12 repelling beads joined by 11 springs into a tree

Classical beads a to l move in three dimensions. Each of the springs ab, bc, bl, cd, de, di, dj, dk, ef, fg, fh has the energy r²/2, and each of the 66 pairs of beads adds 1/r², r being their distance. Springs can cross. Enclose the lowest energy E₀.

Bounds are rounded outwards (lower ones down, upper ones up), the best c down, and energies in other dimensions up. Unless stated otherwise, gaps come from the printed bounds.

For any w > 0, 1/r² ≥ m(w) − wr²/2 with m = √(2w), and equality at w = 2/r⁴. Giving each pair a weight w leaves Σ m(w) plus a quadratic form in the positions, with the matrix Ω = L − L(w), where L is the springs' graph Laplacian and L(w) that of the weights. So Ω ⪰ 0 proves E₀ ≥ Σ m(w).

Equal weights. The degrees are 1, 3, 2, 5, 2, 3, 1, 1, 1, 1, 1, 1, and det(λ − L) = λ(λ − 1)⁴(λ − 4)(λ³ − 6λ² + 8λ − 1)(λ³ − 8λ² + 12λ − 3). Its lowest nonzero root, 0.13919, must cover the eigenvalue 12w of L(w), so w = 0.01159 (rounded down) and E₀ ≥ 10.04.

Paths. There are 11, 18, 12, 17, 4, 4 pairs at graph distances D = 1, 2, 3, 4, 5, 6. Try w = c/D⁴. By Cauchy–Schwarz a pair's r² is at most D times the sum of r² along a shortest path, so it loads each spring there by c/D³, shared equally among such paths. The loads, divided by c, are
cd de: 1 + 5/8 + 7/27 + 11/64 + 4/125 + 4/216 = 2.1067
bc ef: 1 + 3/8 + 6/27 + 9/64 + 4/125 + 4/216 = 1.7884
di dj dk: 1 + 4/8 + 2/27 + 4/64 = 1.6366
ab bl fg fh: 1 + 2/8 + 1/27 + 4/64 + 1/125 + 2/216 = 1.3668
Loads up to 1 keep Ω ⪰ 0, so c ≈ 0.4747. The unrounded c gives m ≈ 0.9744, 0.2436, 0.1083, 0.0609, 0.0390, 0.0271 and E₀ ≥ 17.70. Testing Ω directly allows c = 0.5835, for 19.62.

Free weights. E is convex in the Gram matrix of the beads, so its minimum in 11 dimensions is easy to find, and its unrounded distances give the best w, here rounded down.
pairs | D | r | w | m | r in 3D
ab bl fg fh | 1 | 1.305 | 0.689 | 1.1739 | 1.30–1.31
bc ef | 1 | 1.433 | 0.473 | 0.9726 | 1.44
cd de | 1 | 1.562 | 0.335 | 0.8185 | 1.58
di dj dk | 1 | 1.392 | 0.532 | 1.0315 | 1.39–1.40
ac cl eg eh | 2 | 2.464 | 0.0542 | 0.3292 | 2.47
al gh | 2 | 2.051 | 0.113 | 0.4754 | 2.04
bd df | 2 | 2.994 | 0.0248 | 0.2227 | 3.02
ce | 2 | 2.728 | 0.0361 | 0.2687 | 2.96
ci cj ck ei ej ek | 2 | 2.311 | 0.0701 | 0.3744 | 2.10–2.46
ij ik jk | 2 | 2.149 | 0.0937 | 0.4329 | 1.98–2.78
ad dg dh dl | 3 | 3.937 | 0.00832 | 0.1290 | 3.95–3.97
be cf | 3 | 4.065 | 0.00732 | 0.1210 | 4.34
bi bj bk fi fj fk | 3 | 3.557 | 0.0124 | 0.1575 | 3.32–3.73
ae cg ch el | 4 | 4.952 | 0.00332 | 0.0815 | 5.05–5.42
ai aj ak gi gj gk hi hj hk il jl kl | 4 | 4.430 | 0.00519 | 0.1019 | 4.18–4.91
bf | 4 | 5.306 | 0.00252 | 0.0710 | 5.68
af bg bh fl | 5 | 6.131 | 0.00141 | 0.0531 | 6.24–6.81
ag ah gl hl | 6 | 6.917 | 0.000873 | 0.0418 | 6.55–7.87
Ω has the diagonal 0.113, 1.074, 0.823, 2.651, 0.823, 1.074, 0.113, 0.113, 0.095, 0.095, 0.095, 0.113, and exact elimination finds only the positive pivots 0.113, 0.222, 0.151, 0.359, 0.291, 0.424, 0.0004, 0.0004, 0.0008, 0.0007, 0.0003. So E₀ ≥ 21.60. Weights of 14 digits (0.02 s) give 21.61, and with the best of 150 descents in 3D,
21.61 ≤ E₀ ≤ 21.76.

Relative to the upper bound, the gap is 54% with equal weights, 19% with paths, 9.8% with the best c and 0.69% with free weights. The relaxed optimum spans 6 dimensions (numerically), with Σx² = 63.5, 11.0, 2.31, 2.31, 2.10, 2.10 along its principal axes. The trial has Σx² = 72.9, 11.0, 3.85. Of the gap, from unrounded values, 0.2% is the quadratic form Ω, and the tangents lose 99.8%, led by the rows of ij (51.6%), ci (24.4%) and ai (7.1%). The best energies found in 1D (40.96) and in 2D (22.21) obey the same bound.